80 spins with all-to-all anisotropic exchange: bounds from sums of squares

80 spins ½ in a fully symmetric state have ferromagnetic couplings along x and antiferromagnetic ones along y, in a field (15, 0, 120). On the 81 states of S = 40, with [S_x, S_y] = iS_z,
H = −3 S_x² + S_y² − 15 S_x − 120 S_z.
Bound the lowest eigenvalue E.

Bounds are rounded outwards (lower ones down, upper ones up). Gaps and percentages come from the printed numbers, unless stated otherwise.

A coherent state along the unit vector n has ⟨S_x²⟩ = 1580 n_x² + 20, so ⟨H⟩ = −4740 n_x² + 1580 n_y² − 600 n_x − 4800 n_z − 40. At n = (√0.777216, 0, 0.472), E ≤ −6518.56. At the unrounded minimum the curvatures of ⟨H⟩/S are 201.1 and 333.0, so harmonic fluctuations would lower its −6518.564 by (√333.0 − √201.1)²/4, to −6522.700 (uncertified). With m the projection on the unrounded best n, the states m = 39 and 38 lie 267 and 529 above m = 40, and |⟨40|H|38⟩| ≈ 46.9. Mixing m ≥ 38 gives E ≤ −6522.699, m ≥ 36 gives E ≤ −6522.821 and m ≥ 32 gives E ≤ −6522.826.

Berezin–Lieb. H is an integral over coherent-state projectors, which resolve the identity, of a function found by S_x → 41 n_x and S_x² → 41·41.5 n_x² − 20.5. So E is at least that function's minimum on the sphere. The function is −5104.5 n_x² + 1701.5 n_y² − 615 n_x − 4920 n_z + 41. Adding 5449.9045 (n² − 1) and completing squares, E ≥ 41 − 5449.9045 − 307.5²/345.4045 − 2460²/5449.9045 ≥ −6793.07.

Real squares. Adding 3.21 times the Casimir S_x² + S_y² + S_z² = 1640 gives H + 5264.4 = 0.21 S_x² + 4.21 S_y² + 3.21 S_z² − 15 S_x − 120 S_z. Completing each square, E ≥ −5264.4 − 7.5²/0.21 − 60²/3.21 ≥ −6653.76. Equality would need the sharp values S_x ≈ 35.7, S_y = 0 and S_z ≈ 18.7, against ΔS_y ΔS_z ≥ |⟨S_x⟩|/2 ≈ 17.85.

Complex squares are positive too, and bring in the commutators:
A = 0.1618 S_x + 0.099 iS_y − 5.6995, A†A = 0.02617924 S_x² + 0.009801 S_y² − 1.8443582 S_x − 0.0160182 S_z + 32.48430025,
B = 3.1618 S_z − 3.601 iS_y − 59.9505, B†B = 12.967201 S_y² + 9.99697924 S_z² − 11.3856418 S_x − 379.1029818 S_z + 3594.06245025.
With 3.1618 times the Casimir,
H + 5185.352 = 0.1618 S_x² + 4.1618 S_y² + 3.1618 S_z² − 15 S_x − 120 S_z = A†A/0.1618 + B†B/3.1618 + r S_y² − 5.6995²/0.1618 − 59.9505²/3.1618,
where r = 4.1618 − 0.099²/0.1618 − 3.601²/3.1618 ≈ 1.7×10⁻⁵ > 0. So E ≥ −5185.352 − 5.6995²/0.1618 − 59.9505²/3.1618 ≥ −6522.8343.

Diagonalization gives E ≤ −6522.82678, which is about 4.26 below the best coherent state's −6518.564. Gaps are shares of that 4.26. The harmonic estimate is too high by 3.0%. The best sums of squares of polynomials of degree d in the spin give these bounds, beside the (uncertified) moments of their dual solutions. Each row has its own certificate, which isn't printed, so d = 1 can beat the rounded squares above.
d | operators | E ≥ | gap | ⟨S_x²⟩ | ⟨S_y²⟩ | ⟨S_z²⟩ | ⟨S_x⟩ | ⟨S_z⟩ | time
1 | 4 | −6522.83392 | 0.17% | 1245.01 | 15.46 | 379.53 | 35.20 | 18.96 | 20 ms
2 | 9 | −6522.82679 | 0.00023% | 1245.02 | 15.46 | 379.52 | 35.20 | 18.96 | 60 ms
exact | – | −6522.82679 | – | 1245.02 | 15.46 | 379.52 | 35.20 | 18.96 | –

For other spins, with the linear terms multiplied by S/40, the energy, that scale and each method's gap are below. The row S = 40 uses the figures above, and the others unrounded ones.
S | E ≤ | scale | Berezin–Lieb | real squares | d = 1 | d = 2
10 | −407.47 | 1.21 | 5800% | 2680% | 0.082% | ≤0.01%
20 | −1630.24 | 2.22 | 6171% | 2942% | 0.25% | ≤0.01%
40 | −6522.82 | 4.26 | 6344% | 3074% | 0.17% | 0.00023%
80 | −26095.99 | 8.36 | 6420% | 3135% | 0.094% | ≤0.01%